Ground-state bootstrap of a soft mode with two components

On the whole of ℝ², with ħ = 1, H = ½(p_x² + p_y²) + V and
  V = 2(x² + y²) − 0.1(x² + y²)² + x²y² + 0.25(x² + y²)³ + 2(x + y) + 0.5x².
Bound the ground energy E₀ on both sides.

Bounds, including derived ones, are rounded outwards (lower ones down, upper ones up). Widths, growth factors and percentages come from the printed numbers, and keep two significant digits.

Expanded, V = 0.25x⁶ + 0.75x⁴y² + 0.75x²y⁴ + 0.25y⁶ − 0.1x⁴ + 0.8x²y² − 0.1y⁴ + 2.5x² + 2y² + 2x + 2y. The partial derivatives of V are
  V_x = 1.5x⁵ + 3x³y² + 1.5xy⁴ − 0.4x³ + 1.6xy² + 5x + 2
  V_y = 1.5x⁴y + 3x²y³ + 1.5y⁵ + 1.6x²y − 0.4y³ + 4y + 2
Stationarity, ⟨[H, O]⟩ = 0, gives
  O = xp_x: ⟨p_x²⟩ = 1.5⟨x⁶⟩ + 3⟨x⁴y²⟩ + 1.5⟨x²y⁴⟩ − 0.4⟨x⁴⟩ + 1.6⟨x²y²⟩ + 5⟨x²⟩ + 2⟨x⟩
  O = yp_y: ⟨p_y²⟩ = 1.5⟨x⁴y²⟩ + 3⟨x²y⁴⟩ + 1.5⟨y⁶⟩ + 1.6⟨x²y²⟩ − 0.4⟨y⁴⟩ + 4⟨y²⟩ + 2⟨y⟩
  O = p_x: 1.5⟨x⁵⟩ + 3⟨x³y²⟩ + 1.5⟨xy⁴⟩ − 0.4⟨x³⟩ + 1.6⟨xy²⟩ + 5⟨x⟩ + 2 = 0
  O = p_y: 1.5⟨x⁴y⟩ + 3⟨x²y³⟩ + 1.5⟨y⁵⟩ + 1.6⟨x²y⟩ − 0.4⟨y³⟩ + 4⟨y⟩ + 2 = 0
So E₀ = ⟨ε⟩, with ε = x⁶ + 3x⁴y² + 3x²y⁴ + y⁶ − 0.3x⁴ + 2.4x²y² − 0.3y⁴ + 5x² + 4y² + 3x + 3y.

Every state has ⟨O†O⟩ ≥ 0, and the ground state also has ⟨O†[H, O]⟩ ≥ 0, as O cannot lower its energy. For O = ∂_x + W, with a polynomial W, these are ⟨P⟩ ≥ 0 and ⟨N⟩ ≥ 0, where
  P = xV_x + W² − W_x, N = ½V_xx − 2WV_x + 0.5|∇W|², and likewise in the other variables.

From below:
  O = ∂_x + 0.8 + 2.4x + 0.02y − 0.07x² − 0.08xy + 0.16x³ − 0.07x²y + 0.36xy² + 0.07y³: P₁ = 1.5256x⁶ − 0.0224x⁵y + 3.1201x⁴y² − 0.028x³y³ + 1.6198x²y⁴ + 0.0504xy⁵ + 0.0049y⁶ − 0.0224x⁵ − 0.0158x⁴y − 0.0392x³y² − 0.0674x²y³ − 0.0112xy⁴ + 0.3729x⁴ − 0.3184x³y + 3.3316x²y² + 0.3504xy³ + 0.0028y⁴ − 0.08x³ − 0.4988x²y + 0.5728xy² + 0.112y³ + 10.168x² + 0.108xy − 0.3596y² + 5.98x + 0.112y − 1.76
  O = ∂_y + 0.85 − 0.08x + 2.1y − 0.01x² − 0.1xy − 0.06y² + 0.15x³ + 0.4x²y − 0.01xy² + 0.21y³: P₂ = 0.0225x⁶ + 0.12x⁵y + 1.657x⁴y² + 0.055x³y³ + 3.1681x²y⁴ − 0.0042xy⁵ + 1.5441y⁶ − 0.003x⁵ − 0.038x⁴y − 0.0978x³y² − 0.0502x²y³ − 0.0408xy⁴ − 0.0252y⁵ − 0.0239x⁴ + 0.568x³y + 3.2928x²y² − 0.0636xy³ + 0.4856y⁴ + 0.2566x³ + 0.654x²y − 0.4274xy² + 0.105y³ − 0.4106x² − 0.486xy + 7.678y² − 0.036x + 5.69y − 1.3775
  ε − 0.489P₁ − 0.5P₂ − 0.002V_x + 0.002V_y = 0.2427316x⁶ − 0.0490464x⁵y + 0.6457711x⁴y² − 0.013808x³y³ + 0.6238678x²y⁴ − 0.0225456xy⁵ + 0.2255539y⁶ + 0.0094536x⁵ + 0.0297262x⁴y + 0.0620688x³y² + 0.0640586x²y³ + 0.0228768xy⁴ + 0.0156y⁵ − 0.4703981x⁴ − 0.1283024x³y − 0.8755524x²y² − 0.1395456xy³ − 0.5441692y⁴ − 0.08838x³ − 0.0798868x²y − 0.0695992xy² − 0.108068y³ + 0.233148x² + 0.190188xy + 0.3368444y² + 0.08378x + 0.108232y + 1.54939
This is 1.535 plus a sum of squares, whose exact Gram matrix has size 9.
Hence E₀ ≥ 1.535.

From above:
  O = ∂_x + 2.9x + 0.1y + 0.1xy − 0.1y² + 0.1x²y − 0.2xy² − 0.1y³: N₃ = −0.3x⁷y + 0.6x⁶y² − 0.3x⁵y³ + 1.2x⁴y⁴ + 0.3x³y⁵ + 0.6x²y⁶ + 0.3xy⁷ − 0.3x⁶y + 0.3x⁵y² − 0.6x⁴y³ + 0.6x³y⁴ − 0.3x²y⁵ + 0.3xy⁶ − 8.7x⁶ − 0.22x⁵y − 17.56x⁴y² − x³y³ − 8.06x²y⁴ + 0.02xy⁵ + 0.08x⁴y − 0.08x³y² − 0.32x²y³ + 0.32xy⁴ + 6.075x⁴ − 0.96x³y − 2.71x²y² + 0.76xy³ + 0.815y⁴ + 0.01x³ − 1.46x²y + 1.87xy² + 0.44y³ − 29.585x² − 0.88xy + 0.615y² − 11.59x − 0.13y + 6.71
  O = ∂_y + 2.7y − 0.1x² + 0.1xy − 0.1x³ + 0.2x²y + 0.1xy²: N₄ = 0.3x⁷y − 0.6x⁶y² + 0.3x⁵y³ − 1.2x⁴y⁴ − 0.3x³y⁵ − 0.6x²y⁶ − 0.3xy⁷ + 0.3x⁶y − 0.3x⁵y² + 0.6x⁴y³ − 0.6x³y⁴ + 0.3x²y⁵ − 0.3xy⁶ + 0.32x⁵y − 8.74x⁴y² − 0.4x³y³ − 16.04x²y⁴ + 0.08xy⁵ − 8.1y⁶ + 0.32x⁴y − 0.32x³y² − 0.08x²y³ + 0.08xy⁴ + 0.815x⁴ + 0.72x³y − 5.67x²y² − 0.76xy³ + 5.915y⁴ + 0.48x³ − 0.09x²y − 1.18xy² + 0.01y³ + 1.765x² + 0.12xy − 22.195y² + 0.27x − 10.8y + 5.645
  −ε − 0.21N₃ − 0.21N₄ + 0.19V_x + 0.17V_y = 0.827x⁶ − 0.021x⁵y + 2.523x⁴y² + 0.294x³y³ + 2.061x²y⁴ − 0.021xy⁵ + 0.701y⁶ + 0.285x⁵ + 0.171x⁴y + 0.654x³y² + 0.594x²y³ + 0.201xy⁴ + 0.255y⁵ − 1.1469x⁴ + 0.0504x³y − 0.6402x²y² − 1.1133y⁴ − 0.1789x³ + 0.5975x²y + 0.1591xy² − 0.1625y³ + 0.8422x² + 0.1596xy + 0.5318y² + 0.3272x − 0.0247y − 1.87455
This is −1.92 plus a sum of squares, whose exact Gram matrix has size 10.
Hence E₀ ≤ 1.92.

Give weight 1 to x and y and weight 3 to each momentum. Both conditions, for all O up to a total weight, and stationarity, for products of two such O, form a semidefinite program in the moments. Its least and greatest ⟨H⟩ bound E₀, and its duals are checked exactly. The width between the bounds is relative to the zero-point energy, E₀ − min V ≈ 2.46.

constraints | free moments | lower | upper | width | seconds
⟨V⟩ with position moments only | 27 | −0.8673 | none | — | 0.02
weight 3, without ⟨O†[H, O]⟩ ≥ 0 | 24 | 1.543 | none | — | 0.03
weight 3 (12 operators) | 33 | 1.543 | 1.77 | 0.092 | 0.06
weight 4 (21 operators) | 60 | 1.5855 | 1.5963 | 0.0044 | 0.2
weight 5 (33 operators) | 94 | 1.589415 | 1.58972 | 1.2×10⁻⁴ | 1
weight 6 (51 operators) | 126 | 1.5894907 | 1.5894975 | 2.8×10⁻⁶ | 4
weight 7 (75 operators) | 177 | 1.58949226 | 1.58949227 | 4.1×10⁻⁹ | 19

Trial states give E₀ ≤ 1.604 (Hartree product) and E₀ ≤ 1.58949227 (44 oscillator states a variable). The bootstrap's upper bound passes the first at weight 4.

With constraints left out at weight 4, each bound's distance from the opposite end of the best interval, [1.58949226, 1.58949227], grows by the factor in brackets:

restriction | lower | upper
momenta appear in no product | 1.567 (×5.6) | 1.73 (×21)
⟨O†O⟩ only without momenta | 0.55 (×260) | 1.74 (×22)
⟨O†[H, O]⟩ ≥ 0 only to weight 3, stationarity kept | 1.577 (×3.1) | 1.5976 (×1.2)
⟨O†O⟩ only to weight 3 | 1.543 (×12) | 1.74 (×22)
no O of weight 4 acts on y | 1.556 (×8.4) | 1.73 (×21)

The same constraints bound other means. The further columns are uncertified.

mean of | certified at weight 4 | a loose optimum at weight 3, without ⟨O†[H, O]⟩ ≥ 0 | Hartree product state
x | [−0.2905, −0.2883] | −0.29 | −0.28
y | [−0.3397, −0.3368] | −0.34 | −0.33
x² | [0.2684, 0.2709] | 0.28 | 0.26
y² | [0.3109, 0.3142] | 0.32 | 0.31
xy | [0.0873, 0.0892] | 0.090 | 0.094
x⁴ | [0.1936, 0.2006] | 0.21 | 0.19
p_x² | [1.3588, 1.3672] | 1.33 | 1.37

The covariance of x and y is in [−0.0114, −0.0078], so they are anticorrelated. The variance of y is at least 0.195, so the dipole sum rule makes its polarizability at least 4 × 0.195² ≥ 0.152. A Gaussian with variances 0.18 and 0.19, centred at (−0.28, −0.33), gives E₀ ≤ 1.6177, above the best upper bound by 1.1% of the zero-point energy.